Casimir inequalities for a spin-½ Heisenberg strip with five sites, one hexagon and one pendant spin per cell

Each cell n ∈ ℤ has spins aₙ, bₙ, cₙ, dₙ and fₙ of length ½ (ħ = 1), and

H = Σₙ [4 (aₙ·bₙ + aₙ·cₙ + cₙ·aₙ₊₁ + fₙ·cₙ₊₁) + 3 (aₙ·dₙ + dₙ·fₙ)].

Bound the ground-state energy per cell, e, in exact rationals by adding angular momenta.

Bounds and percentage ranges are rounded outwards (lower ends down, upper ends up), but a fraction's decimal after ≈ is rounded to the nearest. The gap and percentages come from the printed bounds.

Averaged over n, let x = ⟨aₙ·bₙ⟩, y = ⟨aₙ·cₙ⟩, z = ⟨aₙ·dₙ⟩, u = ⟨cₙ·aₙ₊₁⟩, v = ⟨dₙ·fₙ⟩ and w = ⟨fₙ·cₙ₊₁⟩, so that e = 4x + 4y + 3z + 4u + 3v + 4w. A block here is two groups of spins, with one coupling inside each and one between them. The pairs in a group of total length A add up to [A(A + 1) − Σs(s + 1)]/2, and groups of lengths A ≥ B have a scalar product in [−B(A + 1), AB]. A block's lowest level is a linear inequality on the means, and a linear program combines these.

Single bonds give x ≥ −3/4, y ≥ −3/4, z ≥ −3/4, u ≥ −3/4, v ≥ −3/4 and w ≥ −3/4, so e ≥ −3 − 3 − 9/4 − 3 − 9/4 − 3 = −33/2 = −16.5.

Blocks of three spins:
- a₁·(b₁ + d₁) ≥ −½×(1 + 1), so x + z ≥ −1 (the last optimum had −3/2).
- a₂·(c₁ + b₂) ≥ −½×(1 + 1), so x + u ≥ −1 (was −3/2).
- c₁·(a₁ + a₂) ≥ −½×(1 + 1), so y + u ≥ −1 (was −3/2).
- c₂·(f₁ + a₂) ≥ −½×(1 + 1), so y + w ≥ −1 (was −3/2).
- f₁·(d₁ + c₂) ≥ −½×(1 + 1), so v + w ≥ −1 (was −3/2).
Then e = 3(x + z) + (x + u) + 3(y + u) + (y + w) + 3(v + w) ≥ −3 − 1 − 3 − 1 − 3 = −11. An optimal point is x = −1/2, y = −1/2, z = −1/2, u = −1/2, v = −1/2, w = −1/2.

Blocks of four spins:
- a₁·(b₁ + c₁ + d₁) ≥ −½×(3/2 + 1), so x + y + z ≥ −5/4 (was −3/2).
- a₂·(c₁ + b₂ + c₂) ≥ −½×(3/2 + 1), so x + y + u ≥ −5/4 (was −3/2).
- a₂·(c₁ + b₂ + d₂) ≥ −½×(3/2 + 1), so x + z + u ≥ −5/4 (was −3/2).
- a₂·(c₁ + c₂ + d₂) ≥ −½×(3/2 + 1), so y + z + u ≥ −5/4 (was −3/2).
- c₂·(f₁ + a₂ + a₃) ≥ −½×(3/2 + 1), so y + u + w ≥ −5/4 (was −3/2).
Then e = (4/3)(x + y + z) + (4/3)(x + y + u) + (4/3)(x + z + u) + (1/3)(y + z + u) + (y + u + w) + 3(v + w) ≥ −5/3 − 5/3 − 5/3 − 5/12 − 5/4 − 3 = −29/3 ≈ −9.6667. An optimal point is x = −5/12, y = −5/12, z = −5/12, u = −5/12, v = −7/12, w = −5/12.

Blocks of five spins:
- a₂·(c₁ + b₂ + c₂ + d₂) ≥ −½×(2 + 1), so x + y + z + u ≥ −3/2 (was −5/3).
Then e = (x + y + z) + (x + y + z + u) + (x + y + u) + (x + z + u) + (y + u + w) + 3(v + w) ≥ −5/4 − 3/2 − 5/4 − 5/4 − 5/4 − 3 = −19/2 = −9.5. An optimal point is x = −3/4, y = −1/4, z = −1/4, u = −1/4, v = −1/4, w = −3/4. Such blocks of six gain nothing in x, y, z, u, v and w alone.

All two-group blocks of up to six among seven consecutive spins (ordered a₁, b₁, c₁, d₁, f₁, a₂, …), with 30 unknowns, stay at −19/2.

From above, take products of blocks in which two groups at full length are coupled to their least total spin. The projection theorem gives the moments, and a bond between blocks has their product. Periods of 1 and 2 cells were searched.
- Single spins, repeated every cell: point a₁, f₁ up and b₁, c₁, d₁ down. Then x = −1/4, y = −1/4, z = −1/4, u = −1/4, v = −1/4 and w = −1/4, so e ≤ −11/2 = −5.5.
- Pairs, repeated every cell: couple a₁ with b₁ to a singlet, so that ⟨a₁·b₁⟩ = −3/4; likewise f₁ with c₂; point d₁ up. Then x = −3/4, y = 0, z = 0, u = 0, v = 0 and w = −3/4, so e ≤ −6.
- Up to five spins, repeated every two cells: couple b₁ + d₁ (spin 1) with a₁ to total spin ½, pointing up, so that, for example, ⟨a₁·b₁⟩ = −1/2, ⟨bᶻ₁⟩ = 1/3 and ⟨aᶻ₁⟩ = −1/6; likewise d₂ + c₃ with f₂, pointing up; couple f₁ with c₂ to a singlet, so that ⟨f₁·c₂⟩ = −3/4; likewise a₂ with b₂. Then x = (−1/2 − 3/4)/2 = −5/8, y = (−1/18 + 0)/2 = −1/36, z = (−1/2 + 0)/2 = −1/4, u = 0, v = (0 − 1/2)/2 = −1/4 and w = (−3/4 − 1/2)/2 = −5/8, so e ≤ −119/18 ≈ −6.6111.

Numerically, locally translation-invariant density matrices on 11 spins certify e ≥ −8.474 (0.8 s for the best cluster tried), and a matrix-product state of bond dimension 32 certifies e ≤ −8.339 (1 s). The gap between the rational bounds −19/2 and −119/18 is 2.89, about 35% of |e| ≈ 8.339. By the numerical bounds, the rational lower bound's own error is 35 to 41% of that gap.

The matrix-product state has x = −0.491, y = −0.295, z = −0.279, u = −0.286, v = −0.478 and w = −0.445 (uncertified). Its excess over −19/2 is the sum of each inequality's slack times its multiplier:

inequality | slack | multiplier | product
x + y + z ≥ −5/4 | 0.185 | 1 | 0.185
x + y + z + u ≥ −3/2 | 0.149 | 1 | 0.149
x + y + u ≥ −5/4 | 0.178 | 1 | 0.178
x + z + u ≥ −5/4 | 0.194 | 1 | 0.194
y + u + w ≥ −5/4 | 0.224 | 1 | 0.224
v + w ≥ −1 | 0.077 | 3 | 0.231

These products, from the rounded means, add up to 1.161.

With coupling J on the x, y, u and w bonds, e = Jx + Jy + 3z + Ju + 3v + Jw. Other blocks then matter too:
- d₁·(a₁ + f₁) ≥ −½×(1 + 1), so z + v ≥ −1.

J | optimal x, y, z, u, v, w | e ≥
0 to 3 | −1/4, −1/4, −3/4, −1/4, −1/4, −3/4 | −3 − (3/2)J
3 to 12 | −3/4, −1/4, −1/4, −1/4, −1/4, −3/4 | −3/2 − 2J